The lowest Pᵉ level of three bosons on a centre of charge 5, from its neighbours in Z

Three identical spinless bosons of unit mass and charge −1 move around a fixed charge Z = 5. In the continuum and in atomic units, H = Σᵢ(pᵢ²/2 − 5/rᵢ) + Σᵢ<ⱼ 1/rᵢⱼ. The sector Pᵉ has L = 1 and even parity, with multiplets at E₁ ≤ E₂ ≤ …. Separate calculations give lower bounds on E₁ for two other values of the attracting charge Z, and for each a trial state with kinetic energy at most T, ⟨Σ1/rᵢ⟩ at least A and repulsion at most B:
Z | E₁ ≥ | T | A | B
4 | −9.38536 | 9.38527 | 4.99215 | 1.19809
6 | −22.09055 | 22.09044 | 7.71322 | 2.09849
What do these prove about E₁ at Z = 5, with no new integrals?

Bounds are rounded outwards (lower ones down, upper ones up), with square roots rounded up and E₁/Z² down. Gaps come from the printed bounds.

E₁ is a minimum over states, so each row gives an upper bound T − 5A + B. Shrinking all lengths by s makes that s²T − s(5A − B), whose least value is −(5A − B)²/(4T).
From Z = 4: 5A − B = 23.76266, so E₁ ≤ −14.37739 as it stands, and E₁ ≤ −15.04122 at s ≈ 1.2660.
From Z = 6: 5A − B = 36.46761, so E₁ ≤ −14.37717 as it stands, and E₁ ≤ −15.05047 at s ≈ 0.8254.

Without repulsion the sector begins with 1s2p3p at −17.01389, so E₁ ≥ −(49/72)Z² ≥ −17.01389. Gaps below are measured from −15.05047, relative to the 1.96342 between these two.

1. In lengths 1/Z, H/Z² has a unit attracting charge and a positive repulsion of strength 1/Z. So E₁/Z² can only rise as Z falls, and E₁ ≥ (5/6)² × (−22.09055) ≥ −15.34066, a gap of 15%.
2. A minimum of linear functions of Z is concave, and lies above its chords. As 5 = (1/2)·4 + (1/2)·6, E₁ ≥ (1/2)(−9.38536) + (1/2)(−22.09055) ≥ −15.73796, a gap of 35%. Even −(49/72)Z² alone would lose (49/72) × 1 × 1 = 0.681 to this chord, against the 0.687 lost here.
3. Likewise E₁/Z² is concave in 1/Z. As 1/5 = (2/5)/4 + (3/5)/6, E₁ ≥ 25[(2/5)(−0.58658500) + (3/5)(−0.61362639)] ≥ −15.07025, a gap of 1.0%.
4. By the dilation above, √(−E₁) is a maximum of the linear functions (ZA − B)/(2√T), so it's convex in Z. Then √(−E₁) ≤ (1/2) × 3.0635535 + (1/2) × 4.7000586, and E₁ ≥ −15.06842, a gap of 0.91%.
5. Its slope never exceeds the limit √(49/72), so Z = 4 alone gives √(−E₁) ≤ 3.0635535 + 1 × 0.8249580, and E₁ ≥ −15.12053, a gap of 3.6%.

Thus −15.06842 ≤ E₁ ≤ −15.05047, by step 4. Uncertified, an interpolation of separate variational energies at Z = 4, 6, 10 and 18 gives E₁ ≈ −15.05758, and step 4 with those energies as inputs gives −15.06832. So of the gap of 0.01795, about 0.00711 is in the borrowed trial state, 0.01074 in the chord and 0.00010 in the given lower bounds.